Local energies for Rydberg atoms with blockade on a graph of seven sites and 15 bonds

The bonds ⟨ij⟩ are 1–2, 1–3, 1–4, 1–5, 2–3, 2–5, 2–6, 3–4, 3–6, 4–5, 4–6, 4–7, 5–6, 5–7, 6–7. Each atom is 0 or 1 (excited, at energy δ), and bonded atoms are never both excited. Each allowed flip has amplitude −g. Enclose the lowest eigenvalue E₀ for
  (a) g = 1; δ = 2
  (b) g = 1; δ = −3
  (c) g = 1; δ = −3 on site 7 and −1 elsewhere

Bounds are rounded outwards (lower ones down, upper ones up). Percentages come from the rounded numbers as printed.

(a) No off-diagonal element is positive, so by Perron–Frobenius some ground state is nonnegative and has every symmetry. Up to the site permutations (1 2 3)(4 5 6) and (1 2)(4 6), the amplitudes (with their weights) are ψ₁ on 0000000 (1), ψ₂ on 1000000 (3), ψ₃ on 0001000 (3), ψ₄ on 0000001 (1), ψ₅ on 1000010 (3), ψ₆ on 1000001 (3). The weight w counts the configurations that share an amplitude. H is symmetric for the squared norm Σ wψ², and ⟨H⟩ = Σ wψ(Hψ)/Σ wψ². On the amplitudes, H acts as
  (Hψ)₁ = −3ψ₂ − 3ψ₃ − ψ₄
  (Hψ)₂ = −ψ₁ + 2ψ₂ − ψ₅ − ψ₆
  (Hψ)₃ = −ψ₁ + 2ψ₃ − ψ₅
  (Hψ)₄ = −ψ₁ + 2ψ₄ − 3ψ₆
  (Hψ)₅ = −ψ₂ − ψ₃ + 4ψ₅
  (Hψ)₆ = −ψ₂ − ψ₄ + 4ψ₆
The row sums are −7, −1, 0, −2, 2, 2, so E₀ ≥ −7 (Gershgorin).

For any positive ψ, the lowest level is a weighted average of the entry-by-entry ratios Hψ/ψ, as the overlap of ψ with that nonnegative ground state shows. So the least ratio is a lower bound (Barta), while ⟨H⟩ is an upper bound. ψ = (6, 2, 2, 2, 1, 1) gives Hψ = (−14, −4, −3, −5, 0, 0), with ratios of about −2.33, −2, −1.5, −2.5, 0, 0. The least gives E₀ ≥ −5/2 = −2.5, and ⟨H⟩ = (−84 − 24 − 18 − 10)/(36 + 12 + 12 + 4 + 3 + 3) = −68/35 ≤ −1.9428.

ψ = (18, 6, 5, 6, 2, 2) gives Hψ = (−39, −10, −10, −12, −3, −4), with ratios of about −2.17, −1.67, −2, −2, −1.5, −2. The least gives E₀ ≥ −13/6 ≥ −2.1667, and ⟨H⟩ = (−702 − 180 − 150 − 72 − 18 − 24)/(324 + 108 + 75 + 36 + 12 + 12) = −382/189 ≤ −2.0211.

ψ = (77, 23, 21, 25, 8, 8) gives Hψ = (−157, −47, −43, −51, −12, −16), with ratios of about −2.04, −2.04, −2.05, −2.04, −1.5, −2. The least gives E₀ ≥ −43/21 ≥ −2.0477, and ⟨H⟩ = (−12089 − 3243 − 2709 − 1275 − 288 − 384)/(5929 + 1587 + 1323 + 625 + 192 + 192) = −4997/2462 ≤ −2.0296.

Hence −2.0477 ≤ E₀ ≤ −2.0296, a gap of 0.89% of the trial energy's depth below the best unsymmetrized configuration (at 0). Numerically (uncertified) E₀ ≈ −2.0306, so the lower bound has 94% of the slack.

(b) Now
  (Hψ)₁ = −3ψ₂ − 3ψ₃ − ψ₄
  (Hψ)₂ = −ψ₁ − 3ψ₂ − ψ₅ − ψ₆
  (Hψ)₃ = −ψ₁ − 3ψ₃ − ψ₅
  (Hψ)₄ = −ψ₁ − 3ψ₄ − 3ψ₆
  (Hψ)₅ = −ψ₂ − ψ₃ − 6ψ₅
  (Hψ)₆ = −ψ₂ − ψ₄ − 6ψ₆
The row sums are −7, −6, −5, −7, −8, −8, so E₀ ≥ −8.

ψ = (3, 3, 2, 5, 4, 6) gives Hψ = (−20, −22, −13, −36, −29, −44), with ratios of about −6.67, −7.33, −6.5, −7.2, −7.25, −7.33. The least gives E₀ ≥ −22/3 ≥ −7.3334, and ⟨H⟩ = (−60 − 198 − 78 − 180 − 348 − 792)/(9 + 27 + 12 + 25 + 48 + 108) = −1656/229 ≤ −7.2314.

ψ = (7, 8, 4, 14, 10, 17) gives Hψ = (−50, −58, −29, −100, −72, −124), with ratios of about −7.14, −7.25, −7.25, −7.14, −7.2, −7.29. The least gives E₀ ≥ −124/17 ≥ −7.2942, and ⟨H⟩ = (−350 − 1392 − 348 − 1400 − 2160 − 6324)/(49 + 192 + 48 + 196 + 300 + 867) = −5987/826 ≤ −7.2481.

ψ = (31, 36, 18, 63, 43, 79) gives Hψ = (−225, −261, −128, −457, −312, −573), with ratios of about −7.26, −7.25, −7.11, −7.25, −7.26, −7.25. The least gives E₀ ≥ −225/31 ≥ −7.2581, and ⟨H⟩ = (−6975 − 28188 − 6912 − 28791 − 40248 − 135801)/(961 + 3888 + 972 + 3969 + 5547 + 18723) ≤ −7.2494.

Hence −7.2581 ≤ E₀ ≤ −7.2494, a gap of 0.70% of the trial energy's depth below the best unsymmetrized configuration (at −6). Numerically E₀ ≈ −7.24958, so the lower bound has 98% of the slack.

(c) Now
  (Hψ)₁ = −3ψ₂ − 3ψ₃ − ψ₄
  (Hψ)₂ = −ψ₁ − ψ₂ − ψ₅ − ψ₆
  (Hψ)₃ = −ψ₁ − ψ₃ − ψ₅
  (Hψ)₄ = −ψ₁ − 3ψ₄ − 3ψ₆
  (Hψ)₅ = −ψ₂ − ψ₃ − 2ψ₅
  (Hψ)₆ = −ψ₂ − ψ₄ − 4ψ₆
The row sums are −7, −4, −3, −7, −4, −6, so E₀ ≥ −7.

ψ = (2, 1, 1, 3, 1, 2) gives Hψ = (−9, −6, −4, −17, −4, −12), with ratios of about −4.5, −6, −4, −5.67, −4, −6. The least gives E₀ ≥ −6, and ⟨H⟩ = (−18 − 18 − 12 − 51 − 12 − 72)/(4 + 3 + 3 + 9 + 3 + 12) = −183/34 ≤ −5.3823.

ψ = (7, 5, 2, 17, 2, 13) gives Hψ = (−38, −27, −11, −97, −11, −74), with ratios of about −5.43, −5.4, −5.5, −5.71, −5.5, −5.69. The least gives E₀ ≥ −97/17 ≥ −5.7059, and ⟨H⟩ = (−266 − 405 − 66 − 1649 − 66 − 2886)/(49 + 75 + 12 + 289 + 12 + 507) = −2669/472 ≤ −5.6546.

ψ = (24, 17, 7, 63, 7, 48) gives Hψ = (−135, −96, −38, −357, −38, −272), with ratios of about −5.625, −5.65, −5.43, −5.67, −5.43, −5.67. The least gives E₀ ≥ −17/3 ≥ −5.6667, and ⟨H⟩ = (−3240 − 4896 − 798 − 22491 − 798 − 39168)/(576 + 867 + 147 + 3969 + 147 + 6912) ≤ −5.6578.

Hence −5.6667 ≤ E₀ ≤ −5.6578, a gap of 0.54% of the trial energy's depth below the best unsymmetrized configuration (at −4). Numerically E₀ ≈ −5.65844, so the lower bound has 93% of the slack.